Moment hierarchy for a compass-type model on a four-coordinated tetragonal net, K = (−1, −1)

Spins 1/2 with Pauli matrices σ = (X, Y, Z) sit on an infinite four-coordinated tetragonal net. Its 3D cell has eight sites (A1 to A8), and A2(0,0,−1) is A2 shifted by (0,0,−1) cells. Each cell's 16 bonds form two symmetry classes:
class 1, K₁ = −1: x-bonds A1–A2, A1–A2(0,0,−1), A5–A6, A5–A6(0,0,−1); y-bonds A3–A4, A3–A4(0,0,−1), A7–A8, A7–A8(0,0,1) (making chains)
class 2, K₂ = −1: z-bonds A1–A3, A1–A3(1,0,0), A2–A7, A2–A7(0,1,0), A4–A5, A4–A5(0,1,1), A6–A8, A6–A8(−1,0,1) (making chains)
H = Σ K σᵞᵢσᵞⱼ counts each bond once. Here γ is the bond's own axis. Bound the ground-state energy per site, e.

Bounds and proved ranges are rounded outwards (lower ends down, upper ends up), and a tiny safety margin can shift even round values. Gaps and percentages come from the printed numbers.

Let k₁, k₂ be the means of ⟨σᵞσᵞ⟩ over each class. Then e = −k₁ − k₂. A symmetry that permutes the bonds' axes permutes X, Y and Z with them, by a rotation that includes time reversal if the permutation is odd. Squares give a first bound. Products are symmetrized, so that anticommuting strings cancel, and a string outside H is bounded by ±1.
Call A1 site 0 and A2, A2(0,0,−1), A3, A3(1,0,0) sites 1 to 4, with T₁ = X₀X₁+X₀X₂ and T₂ = Z₀Z₃+Z₀Z₄. For V = −2.8 + T₁ + T₂,
  0 ≤ V² = 7.84 − 5.6 T₁ − 5.6 T₂ + T₁² + 2T₁T₂ + T₂².
On average T₁ = 2k₁, T₂ = 2k₂, T₁² ≤ 4, T₁T₂ = 0 and T₂² ≤ 4, so −11.2 k₁ − 11.2 k₂ ≥ −15.84.
Multiplying by 5/56 gives e ≥ −1.4143.

Any state bounds e from above. These repeat a unit along the given cell vectors, perhaps with commuting or disjoint gates on top, so that interval arithmetic can evaluate them on the infinite lattice.
optimized unit | repeated by | e ≤
eight unentangled spins | (1,0,0) (0,1,0) (0,0,1) | −1 + 10⁻⁶
eight spins with 16 commuting gates exp(−iθSᶻSᶻ), one a bond, in local axes | (1,0,0) (0,1,0) (0,0,1) | −1.1211
one 16-site and one 8-site cluster | (1,0,1) (1,0,−2) (0,1,2) | −1.0974
one 16-site cluster joined by four 4-site gates | (1,0,0) (0,1,0) (0,0,2) | −1.1202

The matrix ⟨P†Q⟩ over any list of operators is positive semidefinite in every state. A ground state averaged over symmetries keeps its energy, so entries can be equated under translations and 16 point operations, and many vanish or coincide by spin symmetries and time reversal. Optimizing over the remaining entries, or moments, is a semidefinite program, whose dual certificate is verified in interval arithmetic. The list is centred on A1, with 1 included, and reach is the sum of an operator's sites' distances from the centre, in bonds. For example, with A1, A2, A3, A2(0,0,−1) as sites 0 to 3, the matrix's real part includes
P \ Q | X₀ | X₁ | X₃ | iY₀Z₂
X₀ | 1 | k₁ | k₁ | −k₂
X₁ | k₁ | 1 | ⟨X₁X₃⟩ | 0
X₃ | k₁ | ⟨X₁X₃⟩ | 1 | 0
iY₀Z₂ | −k₂ | 0 | 0 | 1

rung | operators added (how many) | moments | e ≥ | relative gap to −1.1211 | uncertified k₁, k₂ | seconds
1 | X, Y, Z to reach 1 (15); H's own bond strings to reach 1 (4) | 4 | −1.4143 | 26% | 0.71, 0.71 | <0.1
2 | X, Y, Z to reach 5 (633); H's own bond strings to reach 7 (136) | 672 | −1.4143 | 26% | 0.71, 0.71 | 0.7
3 | other Pauli strings on bonds to reach 5 (416) | 702 | −1.2197 | 8.8% | 0.61, 0.61 | 0.7
4 | products of spins two steps apart to reach 4 (648) | 1294 | −1.2032 | 7.3% | 0.60, 0.60 | 2
5 | three-spin products to reach 3 (486) | 1390 | −1.1867 | 5.9% | 0.59, 0.59 | 2
6 | other Pauli strings on bonds to reach 9 (2336); products of spins two steps apart to reach 8 (5112); three-spin products to reach 7 (1944) | 4215 | −1.1753 | 4.8% | 0.59, 0.59 | 35
Three-spin products live on connected triples.

Starting from rung 5's −1.1867, each group of operators is either dropped or extended by one shell, and the extensions' gains were used to choose rung 6:
operators | e ≥ if dropped | next reach (how many) | moments | e ≥ if extended
X, Y, Z | −1.1988 | not run | – | –
H's own bond strings | −1.1888 | 9 (292) | 2590 | −1.1862
other Pauli strings on bonds | −1.1994 | 7 (1088) | 1417 | −1.1831
products of spins two steps apart | −1.1991 | 6 (2088) | 2059 | −1.1844
three-spin products | −1.2032 | 5 (810) | 1591 | −1.1859
Dropping three-spin products costs most, 0.0165 or 25% of that rung's gap. Of the extensions that were run, that of other Pauli strings on bonds gains most, 0.0036 or 5.5% of that rung's gap.

Rung 6 raises the −1.4143 worked out above to −1.1753, with a separate certificate that isn't printed. So −1.1753 ≤ e ≤ −1.1211, which is 0.1211 to 0.1753 below the unentangled state's −1. Minimizing and maximizing a mean under rung 5 and e ≤ −1.1211 bounds it too.
symmetry-averaged mean | rung 6, uncertified | best trial state | proved range
k₁ | 0.587 | 0.887 | 0.177 to 0.944
k₂ | 0.588 | 0.234 | 0.177 to 0.944

At other values of K₂, rung 5 and a state with commuting gates, its repeating unit and angles chosen afresh for each row, give these bounds, beside the rung's uncertified means:
K₂ | e ≥ | e ≤ | relative gap | k₁ | k₂
−1.75 | −1.8290 | −1.8207 | 0.46% | 0.18 | 0.94
−1.5 | −1.5960 | −1.5821 | 0.88% | 0.22 | 0.92
−1.25 | −1.3744 | −1.3480 | 2.0% | 0.32 | 0.85
−0.75 | −1.0847 | −1.0690 | 1.5% | 0.88 | 0.28
−0.5 | −1.0337 | −1.0310 | 0.26% | 0.96 | 0.15
0 | −1.0001 | −0.9999 | 0.020% | 1.00 | 0.00